The hyperfine ground state of a manganese ion with 13 nuclei

A spin 5/2, S₁, has H = Σ A S₁·I (model values, MHz) with 1 × ⁵⁵Mn (I = 5/2, A = 50), 2 × ¹H (I = 1/2, A = 40), 4 × ¹⁹F (I = 1/2, A = 12), 2 × ³⁵Cl (I = 3/2, A = 5) and 4 × ¹⁴N (I = 1, A = 3). Bound the lowest energy E₀.

Bounds are rounded outwards (lower ones down, upper ones up), term by term in the sums for δ. Errors come from the printed bounds.

E₀ is at least the sum of the minima of H's parts, and for spins a ≤ b a dot product lies between −a(b+1) and ab. Nucleus by nucleus, E₀ ≥ −50×(5/2)×(5/2 + 1) − 2×40×(1/2)×(5/2 + 1) − 4×12×(1/2)×(5/2 + 1) − 2×5×(3/2)×(5/2 + 1) − 4×3×1×(5/2 + 1) = −756.

Call the groups' total spins S₂ to S₆. A star of bonds has no sign problem, so by Perron–Frobenius the ground state has each at its largest size, K = 5/2 for S₂, 2×1/2 = 1 for S₃, 4×1/2 = 2 for S₄, 2×3/2 = 3 for S₅ and 4×1 = 4 for S₆. Lieb–Mattis gives its total spin, S = |5/2 + 1 + 2 + 3 + 4 − 5/2| = 10. The collinear state gives E₀ ≤ −(5/2)×(50×5/2 + 40×1 + 12×2 + 5×3 + 3×4) = −540, and group by group E₀ ≥ −50×(5/2)×(5/2 + 1) − 40×1×(5/2 + 1) − 12×2×(5/2 + 1) − 5×(5/2)×(3 + 1) − 3×(5/2)×(4 + 1) = −749.

Slice the couplings into nested layers, each with one coupling to a sum of spins S(…):
  10 S₁·S₂ ≥ −10×(5/2)×(5/2 + 1) = −87.5
  28 S₁·S(2,3) ≥ −28×(5/2)×(7/2 + 1) = −315
  7 S₁·S(2,3,4) ≥ −7×(5/2)×(11/2 + 1) = −113.75
  2 S₁·S(2,3,4,5) ≥ −2×(5/2)×(17/2 + 1) = −47.5
  3 S₁·S(2…6) ≥ −3×(5/2)×(25/2 + 1) = −101.25
So E₀ ≥ −665.

Split S₁ into 5 spins 1/2, and minimize each alone. For spin 1/2 and A > 0 the ground state has every group up and the central spin down, mixed with single flip-flops. Its energy is −ΣAK/2 − δ, where the secular equation reads δ = Σ A²K/(2ΣAK + 2δ − A). Here 2ΣAK = 432 and A²K = 50²×5/2 = 6250, 40²×1 = 1600, 12²×2 = 288, 5²×3 = 75, 3²×4 = 36. The right side falls with δ, so upper and lower bounds alternate, starting from half the largest A:
  δ ≤ 25 gives δ ≥ 6250/432 + 1600/442 + 288/470 + 75/477 + 36/479 ≥ 14.46 + 3.61 + 0.61 + 0.15 + 0.07 = 18.9
  δ ≥ 18.9 gives δ ≤ 6250/419.8 + 1600/429.8 + 288/457.8 + 75/464.8 + 36/466.8 ≤ 14.89 + 3.73 + 0.63 + 0.17 + 0.08 = 19.5
  δ ≤ 19.5 gives δ ≥ 6250/421 + 1600/431 + 288/459 + 75/466 + 36/468 ≥ 14.845 + 3.712 + 0.627 + 0.16 + 0.076 = 19.42
  δ ≥ 19.42 gives δ ≤ 6250/420.84 + 1600/430.84 + 288/458.84 + 75/465.84 + 36/467.84 ≤ 14.852 + 3.714 + 0.628 + 0.161 + 0.077 = 19.432
So E₀ ≥ −5×(432/4 + 19.432) = −637.16.

From above, couple spins of sizes a and b to c (a ⊗ b → c), step by step. In a coupled state Sᵢ acts as gᵢS(X) (projection theorem), with g = 1 at first. Joining X to Y adds the energy G times the product S(X)·S(Y), where G = Σ A gᵢgⱼ over the bonds between them:
  Align S(2,3,4) to 11/2: g = 2/11 for spin 1, 4/11 for spin 2 and 5/11 for spin 5/2.
  Align S(5,6) to 7: g = 3/7 for spin 3 and 4/7 for spin 4.
  S₁ with S(2,3,4), 5/2 ⊗ 11/2 → 3: product (12 − 8.75 − 35.75)/2 = −16.25, G = 50×(5/11) + 40×(2/11) + 12×(4/11) = 378/11, energy −12285/22; g scales by (8.75 − 16.25)/12 = −5/8 and 13/8.
  S(1,2,3,4) with S(5,6), 3 ⊗ 7 → 10: product (110 − 12 − 56)/2 = 21, G = 5×(−5/8)×(3/7) + 3×(−5/8)×(4/7) = −135/56, energy −50.625.
So E₀ ≤ −12285/22 − 50.625 = −53595/88, with S = 10.

Diagonalizing 230 states certifies −628.48 ≤ E₀ ≤ −628.47 MHz. Measured from the upper end, and relative to the 88.47 that it gains below the collinear state, the errors are 144% for nuclei, 136% for groups, 41% for layers, 9.8% for δ and 22% for the coupled state. At total Sᶻ = 10, ⟨Sᶻ⟩ ≈ −1.990 for S₁, 2.145 for S₂, 0.890 for S₃, 1.969 for S₄, 2.991 for S₅ and 3.996 for S₆, which add up to it apart from rounding.